Delsarte–Yudin bounds for 72 particles on the sphere S⁷ with the Riesz repulsion 1/r⁴

N = 72 classical particles lie on the unit sphere in ℝ⁸, and r is the chord between two. The energy E sums 1/r⁴ over all 2556 pairs, and E₀ is its minimum.

Bounds are rounded outwards (lower ones down, upper ones up). Gaps come from the printed bounds, and shares of the gap are rounded so that they add up.

With t = x·y = 1 − r²/2, a pair has f(t) = 1/(2 − 2t)². The zonal polynomials of S⁷ are P₁ = t, P₂ = (8t² − 1)/7, P₃ = (10t³ − 3t)/7, P₄ = (40t⁴ − 20t² + 1)/21, P₅ = (56t⁵ − 40t³ + 5t)/21, … By the addition theorem, each structure factor S_k = 1 + (1/36) Σ_pairs P_k(t) is a sum of squares. For h = Σ c_k P_k,
E = 2592 c₀ − 36 h(1) + Σ_pairs (f − h) + 36 Σ_(k≥1) c_k S_k,
so E₀ ≥ 2592 c₀ − 36 h(1) if h ≤ f and c₁, c₂, … ≥ 0.

Where should h touch f? The uniform moments are ⟨t^j⟩ = 0, 1/8, 0, 3/80, 0, … If S₁ to S_m vanished, a particle's 71 partners would have Σ t^j = 72⟨t^j⟩ − 1 = −1, 8, −1, 17/10, −1, … up to j = m. Rule m, the Gauss or Radau quadrature for these sums, puts w partners at each root t of a polynomial. As f's derivatives are nonnegative, its Hermite interpolant there is an h ≤ f. Each has c_k ≥ 0, and proves E₀ ≥ 36 Σ w f. The last column is the rule's own 1 + Σ w P_(m+1)(t), which no real configuration can make negative. All entries are calculated from the unrounded t and w.
m | polynomial | t (w) | f(t) | lower bound | S_(m+1)
1 | 71t + 1 | −0.014 (71) | 0.2431 | 621 | −9.1
2 | (t + 1)(10t − 1) | −1 (7.36), 1/10 (63.64) | 0.06250, 0.3086 | 723 | −9.0
3 | 9t² + t − 1 | −0.393 (31.14), 0.282 (39.86) | 0.1287, 0.4855 | 840.8 | −1.3
4 | (t + 1)(10t² − 1) | −1 (1), −0.316 (35), 0.316 (35) | 0.06250, 0.1443, 0.5347 | 857.80 | 0
The rule for m = 5 is the same. Rule 4 has S₆ = 3.7, S₇ = 0, S₈ = 1.1, S₉ = 0, S₁₀ = 2.3, and nothing negative up to k = 18, so by duality those degrees add nothing.

For an explicit h of degree 4, round the nodes to −1, −0.3, −0.3, 0.3, 0.3 (doubled where h is tangent). Calculated unrounded and shown to 5 decimals, f's divided differences are
order 0: 0.0625, 0.14793, 0.14793, 0.5102, 0.5102
order 1: 0.12204, 0.22758, 0.60379, 1.45773
order 2: 0.15077, 0.62701, 1.42322
order 3: 0.36634, 1.32701
order 4: 0.73898
h = 0.0625 + 0.12204(t + 1) + 0.15077(t + 1)(t + 0.3) + 0.36634(t + 1)(t + 0.3)² + 0.73898(t + 1)(t + 0.3)²(t − 0.3)
= 0.24279 + 0.48436t + 0.8921t² + 1.32701t³ + 0.73898t⁴
= 0.38202 + 0.88246 P₁ + 1.10389 P₂ + 0.92891 P₃ + 0.38797 P₄.
Here f − h = (t + 1)(t + 0.3)²(t − 0.3)² f⁽⁵⁾(ξ)/120 ≥ 0, h(1) = 3.68525 and E₀ ≥ 857.5.

The best of 1000 numerical descents has, numerically, the same distances around every particle. Its pairs lie at t = −1 (×36), −5/14 (×504), −2/7 (×756), 2/7 (×756), 5/14 (×504), where f = 0.06250, 0.1357, 0.1512, 0.4900, 0.6049. Its verified energy gives 857.80 ≤ E₀ ≤ 860.33. Random positions average 1278.0, so the correlation energy (the amount that the upper bound saves) is 417.7. Relative to the correlation energy, the gap is 57% at degree 1, 33% at 2, 4.7% at 3 and 0.61% at 4.

Of the remaining gap of 2.53, Σ (f − h) supplies 61.3% (all shares are uncertified, and from unrounded values). Here the trial's pairs are assigned to the relaxed optimum's nearest shell in t:
r | partners, relaxed | partners, trial | share of gap
1.169 | 35.0 | 35 | 50.0%
1.622 | 35.0 | 35 | 11.3%
2.000 | 1.0 | 1 | under 0.1%
The S_k supply 38.7%. Forbidding P_k at degree 4 adds the last column to the relative gap. A 0 means zero within the solvers' tolerance.
k | c_k | relaxed S_k | trial S_k | share of gap | loss
1 | 0.892 | 0 | 0 | 0% | 138%
2 | 1.13 | 0 | 0 | 0% | 57%
3 | 0.960 | 0 | 0 | 0% | 32%
4 | 0.401 | 0 | 0.067 | 38.7% | 4.1%

No slack term can exceed the gap, so a ground state has every r ≥ 0.68 (by interval bounds on the last f − h; the trial's least is 1.134) and S₁ ≤ 2.53/(36c₁) ≤ 0.079, or |Σx| ≤ 2.4.